Temple and Schur bounds for Cr₂V₂ as a triangle with a dangling site

Sites 1, 2 are Cr³⁺ (s = 3/2); sites 3, 4 are V⁴⁺ (s = 1/2). H = Σ J Sᵢ·Sⱼ over 4 bonds (model values, cm⁻¹):
J = 60 on 3–4
J = 30 on 1–3, 2–3
J = 8 on 1–2
Bound E(S), the lowest energy of total spin S, and find the ground state's spin.

Bounds are rounded outwards (lower ones down, upper ones up), and the squared elements w and the terms of Schur's sum are rounded up. Errors and differences come from the printed numbers.

With S(…) summing spins, H is H₀ = 8 S₁·S₂ + 30 S(1,2,4)·S₃ plus V = 30 S₃·S₄. If S(1,2) and S(1,2,4) have spins a and b, H₀ has Kambe's levels ε = 4 a(a+1) − 15 b(b+1) + 15 S(S+1) − 41.25. Also 30 S₃·S₄ ≥ −30×(1/2)×(1/2 + 1) = −22.5.

By Weyl, a sector's nth level is at least its nth ε − 22.5; ρ is this bound for n = 2. Its first Kambe state has ⟨H⟩ = η ≥ E, where each bond of V adds J × projection factors × the dot product of the groups it joins. V's squared elements w to other states follow from 6j symbols, and only nonzero ones are listed. Temple gives E ≥ η − Σw/(ρ − η) if η < ρ. The Schur complement gives E ≥ L if L < ρ and Σ w/(ε − 22.5 − L) ≤ η − L.

S = 1, 4 multiplets: (a, b) = (1, 3/2) at ε = −59.5, (2, 3/2) at −43.5, (0, 1/2) at −22.5, (1, 1/2) at −14.5.
  η = −59.5 + 30×(1/3)×(−5/4) = −72, and ρ = −66.
  To (1, 1/2) at −14.5: w = 30²×2/9 = 200
  Temple: E ≥ −72 − 200/6 ≥ −105.34, worse than Weyl's −82.
  Schur: L = −77.01 works, as 200/40.01 ≤ 4.999 ≤ 5.01.

S = 0, 2 multiplets: (a, b) = (0, 1/2) at ε = −52.5, (1, 1/2) at −44.5.
  η = −52.5 + 30×(−3/4) = −75, and ρ = −67.
  Every w vanishes, so E = η.

S = 2, 4 multiplets: (a, b) = (2, 5/2) at ε = −58.5, (3, 5/2) at −34.5, (1, 3/2) at 0.5, (2, 3/2) at 16.5.
  η = −58.5 + 30×(1/5)×(−7/4) = −69, and ρ = −57.
  To (2, 3/2) at 16.5: w = 30²×6/25 = 216
  Temple: E ≥ −69 − 216/12 ≥ −87.00, worse than Weyl's −81.
  Schur: L = −72.26 works, as 216/66.26 ≤ 3.26 ≤ 3.26.

S = 3, 3 multiplets: (a, b) = (3, 7/2) at ε = −49.5, (2, 5/2) at 31.5, (3, 5/2) at 55.5.
  η = −49.5 + 30×(1/7)×(−9/4) = −414/7, between −59.143 and −59.142, and ρ = 9.
  To (3, 5/2) at 55.5: w = 30²×12/49 < 220.5
  Temple: E ≥ −59.143 − 220.5/68.142 ≥ −62.38.
  Schur: L = −61.48 works, as 220.5/94.48 ≤ 2.334 ≤ 2.337.

Diagonalization certifies −75.424 ≤ E(1) ≤ −75.423. Errors from that upper end, relative to η − E ≈ −72 + 75.423 = 3.423, with Schur and Ritz keeping the lowest Kambe states exactly:
  Weyl: ≥ −82 (192%)
  Temple: ≥ −105.34 (874%)
  1 to 3 states: ≥ −77.01 (46%), ≤ −72 (100%)
Second-order perturbation theory, −72 − 200/45 ≈ −76.44, is too low by 30% of η − E.

For other spins Weyl gives E(4) ≥ 48 from (3, 7/2). So S = 1 is lowest, by between −75 + 75.423 = 0.423 and −75 + 75.424 = 0.424 cm⁻¹.